Ground state of a quantum graph with one independent loop and four Dirichlet ends

The wires are AC, BE, DG, EF, DO, FO, GO of length 1; AB, BD, EH, FG, AO of length 2. On each, the Hamiltonian is −d²/dx². At an end marked O, ψ = 0. At the vertices A to H, ψ is continuous and its outgoing slopes add up to zero. Bound the lowest level λ₁.

Bounds are rounded outwards (lower ones down, upper ones up), and the tabulated energies are rounded up. Gaps come from the printed bounds.

The total length is 17, and cutting AC or EH would isolate a part from O, so rearrangement onto an interval with one free end gives λ₁ ≥ π²/1156 ≥ 0.00853.

The torsion function w solves −w″ = 1. Its vertex values, named after the vertices, obey Σ(own − neighbour's)/ℓ = Σℓ/2, summed over a vertex's wires, of lengths ℓ:

4A − B − 2C = 5
−A + 4B − D − 2E = 5
−2A + 2C = 1
−B + 5D − 2G = 4
−2B + 5E − 2F − H = 4
−2E + 5F − G = 4
−2D − F + 5G = 4
−E + H = 2

So (A, B, C, D, E, F, G, H) = (4174, 4664, 4481, 2188, 4612, 2718, 1910, 5840)/614.

wire | ℓ | w, with x from the first end | maximum | ∫w | ∫w²
AB | 2 | 2087/307 + 859x/614 − x²/2 | 7.777 at x = 859/614 | 15.06 | 113.6
AC | 1 | 2087/307 + x − x²/2 | 7.298 at C | 7.13 | 50.9
BD | 2 | 2332/307 − 312x/307 − x²/2 | 7.596 at B | 11.83 | 72.7
BE | 1 | 2332/307 + 255x/614 − x²/2 | 7.682 at x = 255/614 | 7.64 | 58.3
DG | 1 | 1094/307 + 29x/614 − x²/2 | 3.565 at x = 29/614 | 3.42 | 11.7
EF | 1 | 2306/307 − 1587x/614 − x²/2 | 7.511 at E | 6.05 | 37.4
EH | 2 | 2306/307 + 2x − x²/2 | 9.511 at H | 17.69 | 157.2
FG | 2 | 1359/307 + 105x/307 − x²/2 | 4.485 at x = 105/307 | 8.20 | 34.0
AO | 2 | 2087/307 − 1473x/614 − x²/2 | 6.798 at A | 7.46 | 35.6
DO | 1 | 1094/307 − 1881x/614 − x²/2 | 3.564 at D | 1.87 | 4.5
FO | 1 | 1359/307 − 2411x/614 − x²/2 | 4.427 at F | 2.30 | 6.9
GO | 1 | 955/307 − 1603x/614 − x²/2 | 3.111 at G | 1.64 | 3.5

For a positive function, the least value of −w″/w is a lower bound (Barta), so λ₁ ≥ 1/max w ≥ 0.1051. As a trial state, w gives λ₁ ≤ ∫w/∫w² ≈ 90.29/586.3, at most 0.1540.

Grounding one more vertex (ψ = 0 there) gives a lowest level of at most λ₂. The new torsion function peaks at 7.715 for A, 4.608 for B, 8.437 for C, 8.212 for D, 4.948 for E, 6.226 for F, 8.506 for G and 6.266 for H. With B grounded it has A = 3, C = 7/2, D = 122/79, E = 206/79, F = 175/79, G = 147/79, H = 364/79 and peaks at H, so Barta gives λ₂ ≥ 0.217.

The energy of w is 90.29/586.3 ≈ 0.1540, and its variance is 17/586.3 − 0.1540² ≈ 0.00528. Temple's bound is 0.1540 − 0.00528/(0.217 − 0.1540), so λ₁ ≥ 0.0701, no better than Barta's 0.1051. Each further step solves −v″ = w and replaces w by v. The table gives its energy and variance, and Temple's bound both with λ₂ ≥ 0.217 and with λ₂ ≥ 0.35, which an exact count of levels proves.

step | upper | variance | lower, with 0.217 | with 0.35 | smaller gap/upper | time so far
1 | 0.1540 | 0.00528 | 0.0701 | 0.1270 | 18% | <1 ms
2 | 0.149213 | 0.0001224 | 0.14740 | 0.14860 | 0.41% | 2 ms
3 | 0.148967 | 7.6×10⁻⁶ | 0.148855 | 0.148929 | 0.026% | 3 ms
4 | 0.14894758 | 6.93×10⁻⁷ | 0.1489373 | 0.1489441 | 0.0023% | 5 ms